Free energy of the spin-½ Ising antiferromagnet in a tilted field on the simple cubic lattice at T = 3

The infinite simple cubic lattice has a site at each integer (x,y,z). Bonds join sites that differ by (1,0,0), (0,1,0) or (0,0,1). Each site has Pauli matrices X, Y, Z, and H is the sum of ZᵢZⱼ over bonds and −2 Xᵢ − 2 Zᵢ over sites. Bound f = −T ln tr e^(−H/T) per site.

Bounds are rounded outwards (lower ones down, upper ones up). Gaps and their scale Δ come from the printed numbers, and Δ is rounded up.

Cover the lattice with copies of a tile of N sites. The product of their Gibbs states gives Nf ≤ −T ln tr e^(−H_tile/T) + ⟨cut bonds⟩ (Gibbs–Bogoliubov). For a lower bound, put bonds related by H's symmetries in one class, and divide each coupling in the tile by the share of its class that the tiles keep. H is then the mean of that tiling's symmetric images, and as f is concave in H, Nf is at least the scaled tile's free energy.

The tile 1 = (0,0,0), 2 = (0,0,1), repeated by (1,0,0), (0,1,0) and (0,0,2), has these levels.
on ↑↑, ↑↓, ↓↑, ↓↓, [−3, −2, −2, 0; −2, −1, 0, −2; −2, 0, −1, −2; 0, −2, −2, 5] gives −5.283, −1, 0.030, 6.252
With them unrounded, the trace is e^(1.7609) + e^(1/3) + e^(−0.010) + e^(−2.08) ≈ 8.328, and the cut bonds add 0.833, so f ≤ −2.7629. Scaling 1–2 by 6 makes the trace e^(2.44008) + e^(2) + e^(−0.936) + e^(−3.50) ≈ 19.2854, so f ≥ −4.4391.

The tile 1 = (0,0,−1), 2 = (0,0,0), 3 = (0,0,1), repeated by (1,0,0), (0,1,0) and (0,0,3), has these levels.
−7.864, −4.187, −2√2, −2.373, 1.560, 2√2, 3.128, 9.735
With them unrounded, the trace is e^(2.62) + e^(1.40) + e^(0.94) + e^(0.79) + e^(−0.52) + … ≈ 23.940, and the cut bonds add 1.1007, so f ≤ −2.8086. Scaling 1–2, 2–3 by 9/2 makes the trace e^(3.9816) + e^(2.860) + e^(0.943) + e^(0.76) + e^(−0.66) + … ≈ 76.854, so f ≥ −4.3420.

The tile 1 = (0,−1,−1), 2 = (0,0,−1), 3 = (0,−1,0), 4 = (0,0,0), repeated by (1,0,0), (0,2,0) and (0,0,2), has these levels.
−10.204, −7.208, −4√2 (×2), −4.802, −2.182, −1.780, 0 (×3), 0.861, 4.988, 4√2 (×2), 6.375, 13.952
With them unrounded, the trace is e^(3.40) + e^(2.40) + 2e^(1.89) + e^(1.60) + e^(0.73) + … ≈ 67.450, and the cut bonds add 0.8469, so f ≤ −2.9468. Scaling 1–2, 1–3, 2–4, 3–4 by 3 makes the trace e^(4.57) + e^(4.44) + e^(2.19) + 2e^(1.89) + e^(1.06) + … ≈ 211.735, so f ≥ −4.0166.

These are the bounds from the most compact tiles found, with times that leave out that search.
N | bonds kept | f ≥ | f ≤ | time
2 | 1 of 6 | −4.4391 | −2.7629 | 0.01 s
3 | 2 of 9 | −4.3420 | −2.8086 | 0.01 s
4 | 4 of 12 | −4.0166 | −2.9468 | 0.01 s
6 | 7 of 18 | −3.9117 | −2.9802 | 0.03 s
7 | 9 of 21 | −3.8943 | −3.0075 | 0.05 s
8 | 12 of 24 | −3.7877 | −3.0675 | 0.1 s

Now order the sites by z, then y, then x. Give each a shield, a few earlier sites, and let h be its bonds to earlier sites plus its field. By strong subadditivity, f is at least the mean over sites of ⟨h⟩ − T[S(site and shield) − S(shield)]. Each term alone is at least −T ln λmax(R), where R is e^(−h/T) traced over the site.
(0,0,0) has the earlier neighbours (−1,0,0), (0,−1,0), (0,0,−1), and R has eigenvalues 2.582 (×4), 3.627 (×3), 6.186. Its shield then grows by (1,−1,0), (0,1,−1).
So −3 ln(6.186) gives f ≥ −5.47. The Markov entropy decomposition instead minimizes that mean over density matrices that agree wherever their images under H's symmetries overlap, with shields grown to k sites. Its gap to the best tiling's f ≤ −3.0675 is given relative to Δ = 1.51, the most that the best lower bound lets f lie below −T ln 2.
k | unknown averages | f ≥ | gap/Δ | time
3 | 42 | −3.8157 | 50% | 0.2 s
4 | 346 | −3.5896 | 35% | 3 s
5 | 1501 | −3.5817 | 34% | 93 s

These are some uncertified averages in the density matrices that attain those bounds, with a dash where none of them holds the sites.
average | k = 3 | k = 4 | k = 5
⟨ZZ⟩ on (0,0,0), (1,0,0) | −0.602 | −0.586 | −0.587
⟨X⟩ on (0,0,0) | 0.345 | 0.390 | 0.385
⟨Z⟩ on (0,0,0) | 0.109 | 0.101 | 0.101
⟨ZZ⟩ on (0,0,0), (1,−1,0) | 0.879 | 0.627 | 0.622
⟨ZZ⟩ on (−1,0,0), (1,−1,0) | – | −0.716 | −0.714
⟨ZZ⟩ on (0,0,−1), (1,−1,0) | – | −0.716 | −0.714

For comparison, the high-temperature series −T ln 2 − (11/2)T⁻¹ + 12T⁻² − (641/12)T⁻³ is no bound. It is set beside the bounds on f here.
T | k = 3 ≥ | tiles ≤ | series
12 | −8.944 | −8.650 | −8.724
6 | −5.260 | −4.747 | −4.990
3 | −3.816 | −3.067 | −4.558
3/2 | −3.426 | −2.527 | −15.200
3/4 | −3.379 | −2.413 | −113.137